Local energies for the three-state quantum Potts model on a square

The bonds ⟨ij⟩ are 1–2, 1–4, 2–3, 3–4. Each site has one of three colours. A bond with equal colours has energy J, and each change of one site's colour has amplitude −h. Enclose the lowest eigenvalue E₀ for
  (a) J = −2; h = 1
  (b) J = 3; h = 2
  (c) J = −4; h = 3

Bounds are rounded outwards (lower ones down, upper ones up). Percentages come from the rounded numbers as printed.

(a) No off-diagonal element is positive, so by Perron–Frobenius some ground state is nonnegative and has every symmetry. Up to the site permutations (1 2 3 4) and (1 3), and renaming the colours, the amplitudes (with their weights) are ψ₁ on AAAA (3), ψ₂ on AAAB (24), ψ₃ on AABB (12), ψ₄ on AABC (24), ψ₅ on ABAB (6), ψ₆ on ABAC (12). The weight w counts the configurations that share an amplitude. H is symmetric for the squared norm Σ wψ², and ⟨H⟩ = Σ wψ(Hψ)/Σ wψ². On the amplitudes, H acts as
  (Hψ)₁ = −8ψ₁ − 8ψ₂
  (Hψ)₂ = −ψ₁ − 5ψ₂ − 2ψ₃ − 2ψ₄ − ψ₅ − ψ₆
  (Hψ)₃ = −4ψ₂ − 4ψ₃ − 4ψ₄
  (Hψ)₄ = −2ψ₂ − 2ψ₃ − 4ψ₄ − 2ψ₆
  (Hψ)₅ = −4ψ₂ − 4ψ₆
  (Hψ)₆ = −2ψ₂ − 4ψ₄ − 2ψ₅
The row sums are −16, −12, −12, −10, −8, −8, so E₀ ≥ −16 (Gershgorin).

For any positive ψ, the lowest level is a weighted average of the entry-by-entry ratios Hψ/ψ, as the overlap of ψ with that nonnegative ground state shows. So the least ratio is a lower bound (Barta), while ⟨H⟩ is an upper bound. ψ = (6, 3, 3, 2, 2, 2) gives Hψ = (−72, −35, −32, −24, −20, −18), with ratios of about −12, −11.67, −10.67, −12, −10, −9. The least gives E₀ ≥ −12, and ⟨H⟩ = (−1296 − 2520 − 1152 − 1152 − 240 − 432)/(108 + 216 + 108 + 96 + 24 + 48) = −11.32.

ψ = (18, 8, 7, 5, 5, 4) gives Hψ = (−208, −91, −80, −58, −48, −46), with ratios of about −11.56, −11.375, −11.43, −11.6, −9.6, −11.5. The least gives E₀ ≥ −58/5 = −11.6, and ⟨H⟩ = (−11232 − 17472 − 6720 − 6960 − 1440 − 2208)/(972 + 1536 + 588 + 600 + 150 + 192) = −7672/673 ≤ −11.3997.

ψ = (65, 28, 25, 18, 15, 14) gives Hψ = (−744, −320, −284, −206, −168, −158), with ratios of about −11.45, −11.43, −11.36, −11.44, −11.2, −11.29. The least gives E₀ ≥ −744/65 ≥ −11.4462, and ⟨H⟩ = (−145080 − 215040 − 85200 − 88992 − 15120 − 26544)/(12675 + 18816 + 7500 + 7776 + 1350 + 2352) ≤ −11.4124.

Hence −11.4462 ≤ E₀ ≤ −11.4124, a gap of 0.99% of the trial energy's depth below the best unsymmetrized configuration (at −8). Numerically (uncertified) E₀ ≈ −11.4128, so the lower bound has 99% of the slack.

(b) Now
  (Hψ)₁ = 12ψ₁ − 16ψ₂
  (Hψ)₂ = −2ψ₁ + 4ψ₂ − 4ψ₃ − 4ψ₄ − 2ψ₅ − 2ψ₆
  (Hψ)₃ = −8ψ₂ + 6ψ₃ − 8ψ₄
  (Hψ)₄ = −4ψ₂ − 4ψ₃ − ψ₄ − 4ψ₆
  (Hψ)₅ = −8ψ₂ − 8ψ₆
  (Hψ)₆ = −4ψ₂ − 8ψ₄ − 4ψ₅
The row sums are −4, −10, −10, −13, −16, −16, so E₀ ≥ −16.

ψ = (2, 3, 3, 4, 5, 5) gives Hψ = (−24, −40, −38, −48, −64, −64), with ratios of about −12, −13.33, −12.67, −12, −12.8, −12.8. The least gives E₀ ≥ −40/3 ≥ −13.3334, and ⟨H⟩ = (−144 − 2880 − 1368 − 4608 − 1920 − 3840)/(12 + 216 + 108 + 384 + 150 + 300) = −164/13 ≤ −12.6153.

ψ = (4, 5, 5, 6, 8, 8) gives Hψ = (−32, −64, −58, −78, −104, −100), with ratios −8, −12.8, −11.6, −13, −13, −12.5. The least gives E₀ ≥ −13, and ⟨H⟩ = (−384 − 7680 − 3480 − 11232 − 4992 − 9600)/(48 + 600 + 300 + 864 + 384 + 768) = −3114/247 ≤ −12.6072.

ψ = (17, 26, 25, 32, 43, 42) gives Hψ = (−212, −328, −314, −404, −544, −532), with ratios of about −12.47, −12.62, −12.56, −12.625, −12.65, −12.67. The least gives E₀ ≥ −38/3 ≥ −12.6667, and ⟨H⟩ = (−10812 − 204672 − 94200 − 310272 − 140352 − 268128)/(867 + 16224 + 7500 + 24576 + 11094 + 21168) ≤ −12.6298.

Hence −12.6667 ≤ E₀ ≤ −12.6298, a gap of 0.29% of the trial energy's depth below the best unsymmetrized configuration (at 0). Numerically E₀ ≈ −12.6299, so the lower bound has over 99% of the slack.

(c) Now
  (Hψ)₁ = −16ψ₁ − 24ψ₂
  (Hψ)₂ = −3ψ₁ − 11ψ₂ − 6ψ₃ − 6ψ₄ − 3ψ₅ − 3ψ₆
  (Hψ)₃ = −12ψ₂ − 8ψ₃ − 12ψ₄
  (Hψ)₄ = −6ψ₂ − 6ψ₃ − 10ψ₄ − 6ψ₆
  (Hψ)₅ = −12ψ₂ − 12ψ₆
  (Hψ)₆ = −6ψ₂ − 12ψ₄ − 6ψ₅
The row sums are −40, −32, −32, −28, −24, −24, so E₀ ≥ −40.

ψ = (6, 4, 4, 3, 3, 3) gives Hψ = (−192, −122, −116, −96, −84, −78), with ratios −32, −30.5, −29, −32, −28, −26. The least gives E₀ ≥ −32, and ⟨H⟩ = (−3456 − 11712 − 5568 − 6912 − 1512 − 2808)/(108 + 384 + 192 + 216 + 54 + 108) = −1776/59 ≤ −30.1016.

ψ = (15, 9, 9, 7, 6, 6) gives Hψ = (−456, −276, −264, −214, −180, −174), with ratios of about −30.4, −30.67, −29.33, −30.57, −30, −29. The least gives E₀ ≥ −92/3 ≥ −30.6667, and ⟨H⟩ = (−20520 − 59616 − 28512 − 35952 − 6480 − 12528)/(675 + 1944 + 972 + 1176 + 216 + 432) ≤ −30.2138.

ψ = (74, 44, 42, 34, 29, 28) gives Hψ = (−2240, −1333, −1272, −1024, −864, −846), with ratios of about −30.27, −30.30, −30.29, −30.12, −29.79, −30.21. The least gives E₀ ≥ −1333/44 ≥ −30.2955, and ⟨H⟩ = (−497280 − 1407648 − 641088 − 835584 − 150336 − 284256)/(16428 + 46464 + 21168 + 27744 + 5046 + 9408) ≤ −30.2253.

Hence −30.2955 ≤ E₀ ≤ −30.2253, a gap of 0.49% of the trial energy's depth below the best unsymmetrized configuration (at −16). Numerically E₀ ≈ −30.2258, so the lower bound has over 99% of the slack.